Slowest relaxation of exchange of single quanta between equally spaced levels

N particles react by
A + C ⇌ 2B, k = 6 forward, 3 back
A + D ⇌ B + C, k = 4 forward, 2 back
A + E ⇌ B + D, k = 4 forward, 2 back
A + F ⇌ B + E, k = 12 forward, 3 back
B + D ⇌ 2C, k = 1 forward, 1 back
B + E ⇌ C + D, k = 1 forward, 1 back
B + F ⇌ C + E, k = 2 forward, 1 back
C + E ⇌ 2D, k = 1 forward, 1 back
C + F ⇌ D + E, k = 2 forward, 1 back
D + F ⇌ 2E, k = 4 forward, 2 back
at rates k·nn′/N, or k·n(n − 1)/N for like reactants. Bound the master equation's least nonzero decay rate Δ, over all compositions, as N → ∞.

All bounds are rounded outwards (lower ones down, upper ones up). The percentage width comes from the printed bounds.

Write dp/dt = −Hp/N. Detailed balance holds at A:B:C:D:E:F = 1:2:2:2:2:1, so H is similar to a sum of positive terms hᵢⱼ, one for each pair of particles. It conserves n(B) + 2n(C) + 3n(D) + 4n(E) + 5n(F). Two particles: H = [[6,−6], [−6,6]] on AC,BB; H = [[4,−2], [−4,2]] on AD,BC; H = [[4,−2,0], [−4,3,−2], [0,−1,2]] on AE,BD,CC; H = [[12,−3,0], [−12,4,−1], [0,−1,1]] on AF,BE,CD; H = [[2,−1,0], [−2,2,−2], [0,−1,2]] on BF,CE,DD; H = [[2,−1], [−2,1]] on CF,DE; H = [[4,−4], [−4,4]] on DF,EE; and H = 0 on any other pair. So a pair term has norm at most 15.227.

Upper bounds. The fractions obey a′ = −6ac − 4ad − 4ae − 12af + 3b² + 2bc + 2bd + 3be, b′ = 12ac + 4ad + 4ae + 12af − 6b² − 2bc − 3bd − 4be − 2bf + c² + cd + ce, c′ = −6ac + 4ad + 3b² − 2bc + 2bd + be + 2bf − 2c² − cd − 2ce − 2cf + d² + de, d′ = −4ad + 4ae + 2bc − 3bd + be + c² − cd + 2ce + 2cf − 2d² − de − 4df + 2e², e′ = −4ae + 12af + 2bd − 4be + 2bf + cd − 2ce + 2cf + d² − de + 8df − 4e², f′ = −12af + 3be − 2bf + ce − 2cf + de − 4df + 2e². Near an equilibrium, linear observables are eigenfunctions up to an error of order 1/√N, so each nonzero eigenvalue x of the linearized dynamics is at least Δ. Among the species present, its matrix is minus the Jacobian. For absent species it is instead minus the rate matrix of one such particle in that background, which counts as lost when a reaction leaves two of them. A search for equilibria with low x gave these examples. By composition A:B:C:D:E:F,
1:0:0:0:0:0 has [[0,0,0,0,0,0], [0,0,0,0,0,0], [0,0,6,0,0,0], [0,0,0,4,0,0], [0,0,0,0,4,0], [0,0,0,0,0,12]], x²(x − 4)²(x − 6)(x − 12) = 0, so Δ ≤ 4.
0:0:0:0:0:1 has [[12,0,0,0,0,0], [0,2,0,0,0,0], [0,0,2,0,0,0], [0,0,0,4,0,0], [0,0,0,0,0,0], [0,0,0,0,0,0]], x²(x − 2)²(x − 4)(x − 12) = 0, so Δ ≤ 2.
1:8:32:128:512:1024 has [[15040,−1904,−10,−12,−20,12], [−15232,4640,−700,−12,−4,4], [−320,−2800,3350,−756,−72,48], [−1536,−192,−3024,5180,−1996,448], [−10240,−256,−1152,−7984,4324,−1116], [12288,512,1536,3584,−2232,604]]/1705, so Δ ≤ 1.195.
1:2:2:2:2:1 has [[20,−13,1,0,−1,6], [−26,22,−8,0,1,−4], [2,−8,13,−6,0,0], [0,0,−6,13,−8,2], [−2,1,0,−8,17,−18], [6,−2,0,1,−9,14]]/5, x²(25x⁴ − 495x³ + 3332x² − 8879x + 7929) = 0, so Δ ≤ 1.921.
1:4:8:16:32:32 has [[624,−168,−2,−4,−8,12], [−672,304,−68,0,4,−4], [−16,−136,190,−68,−4,8], [−64,0,−136,248,−136,48], [−256,32,−16,−272,308,−164], [384,−32,32,96,−164,100]]/93, so Δ ≤ 1.366.

Lower bounds. H² sums products of pair terms that coincide (≥ 0), share one particle (T) or are disjoint (R ≥ 0). If T + tR ≥ κH for n particles and some fixed t, averaging over the n-subsets of N particles gives T + tR(n − 3)/(N − 3) ≥ κH(N − 2)/(n − 2). For large N the left side is at most H², so Δ ≥ κ/(n − 2). For n = 3, κ is the least generalized eigenvalue away from the zero mode. On the worst classes of connected states on which H acts:
AAF,ABE,ACD,BBD,BCC: H = [[24,−3,0,0,0], [−24,8,−1,−4,0], [0,−1,11,−6,−4], [0,−4,−6,12,−2], [0,0,−4,−2,6]], T = [[288,−48,0,12,0], [−384,76,10,−46,8], [0,10,76,−54,−32], [96,−46,−54,90,−2], [0,8,−32,−2,26]], 61κ⁴ − 1579κ³ + 12470κ² − 29702κ − 3480 = 0, κ = −0.1118
ABF,ACE,ADD,BBE,BCD,CCC: H = [[14,−1,0,−6,0,0], [−2,12,−2,−6,−2,0], [0,−1,10,0,−2,0], [−12,−6,0,14,−1,0], [0,−4,−8,−2,6,−6], [0,0,0,0,−1,6]], T = [[84,14,0,−66,5,0], [28,88,−20,−68,−12,0], [0,−10,64,10,−18,12], [−132,−68,20,128,−3,6], [20,−24,−72,−6,35,−42], [0,0,8,2,−7,24]], 492κ⁵ − 12723κ⁴ + 116208κ³ − 436169κ² + 514212κ + 204300 = 0, κ = −0.3093
ACF,ADE,BBF,BCE,BDD,CCD: H = [[20,−1,−6,−3,0,0], [−2,9,0,−2,−4,0], [−6,0,10,−1,0,0], [−12,−4,−4,8,−2,−2], [0,−4,0,−1,8,−2], [0,0,0,−1,−2,4]], T = [[216,−14,−96,−28,10,0], [−28,56,20,−12,−36,8], [−96,10,56,4,0,2], [−112,−24,16,43,−4,−10], [20,−36,0,−2,42,−12], [0,8,4,−5,−12,12]], 946κ⁵ − 23968κ⁴ + 206790κ³ − 732785κ² + 971398κ − 232508 = 0, κ = 0.3028
AFF,BEF,CDF,CEE,DDE: H = [[24,−3,0,0,0], [−24,6,−1,−2,0], [0,−1,7,−4,−2], [0,−2,−4,8,−2], [0,0,−2,−2,4]], T = [[288,−42,0,6,0], [−336,54,0,−16,4], [0,0,30,−22,−8], [48,−16,−22,40,−8], [0,4,−8,−8,12]], 17κ⁴ − 370κ³ + 2388κ² − 5424κ + 3000 = 0, κ = 0.8029
BFF,CEF,DDF,DEE: H = [[4,−1,0,0], [−4,4,−2,−2], [0,−1,10,−4], [0,−2,−8,6]], T = [[8,−4,0,2], [−16,12,−4,−6], [0,−2,64,−30], [8,−6,−60,34]], 7κ³ − 75κ² + 206κ − 124 = 0, κ = 0.8372
That proves nothing.
For n = 4, t = 1, κ is the least generalized eigenvalue away from the zero mode. On the worst classes of connected states on which H acts:
the 8 states connected to AABF: κ = 1.7779
the 9 states connected to AACF: κ = 2.0028
the 12 states connected to AAFF: κ = 1.9428
the 11 states connected to ABFF: κ = 2.1121
the 8 states connected to AEFF: κ = 2.0841
AFFF,BEFF,CDFF,CEEF,DDEF,DEEE: H = [[36,−3,0,0,0,0], [−36,8,−1,−2,0,0], [0,−1,13,−4,−2,0], [0,−4,−8,10,−2,−3], [0,0,−4,−2,12,−12], [0,0,0,−2,−8,15]], T + R = [[864,−84,0,6,0,0], [−1008,116,0,−24,4,6], [0,0,132,−54,−36,36], [144,−48,−108,96,4,−42], [0,8,−72,4,176,−222], [0,8,48,−28,−148,222]], 199κ⁵ − 11814κ⁴ + 248352κ³ − 2245480κ² + 8353440κ − 9164736 = 0, κ = 1.8318
BFFF,CEFF,DDFF,DEEF,EEEE: H = [[6,−1,0,0,0], [−6,6,−2,−2,0], [0,−1,18,−4,0], [0,−4,−16,10,−24], [0,0,0,−4,24]], T + R = [[24,−8,0,2,0], [−48,32,−8,−18,48], [0,−4,256,−78,96], [24,−36,−312,198,−624], [0,16,64,−104,480]], 11κ⁴ − 467κ³ + 6088κ² − 27424κ + 33984 = 0, κ = 1.9914
So Δ ≥ 0.888.

Lower bounds on Δ as n grows. Knabe's version uses only the n-particle gap ε and the pair term's norm, and the other columns are κ/(n − 2):
n | largest matrix | gap ε of H ≥ | Knabe (ε − 15.227)/(n − 2) | t = 0 | t = 1 | t = 100 | seconds
3 | 6 | 3.047 | none | fails (≈ −0.31) | fails (≈ −0.31) | fails (≈ −0.31) | 0.06
4 | 12 | 4.216 | none | 0.684 | 0.888 | 0.985 | 0.2
5 | 20 | 5.429 | none | 0.948 | 0.982 | 1.03 | 0.2
7 | 49 | 7.784 | none | 1.01 | 1.05 | 1.09 | 0.4
10 | 141 | 11.34 | none | 1.05 | 1.103 | 1.132 | 1

So 1.132 ≤ Δ ≤ 1.195, a width of 5.3% of the upper bound. A worst state (uncertified) at n = 10, t = 100 has mean composition 1:6:1:6:27:59%, against <1:<1:2:8:30:60% for the best equilibrium above.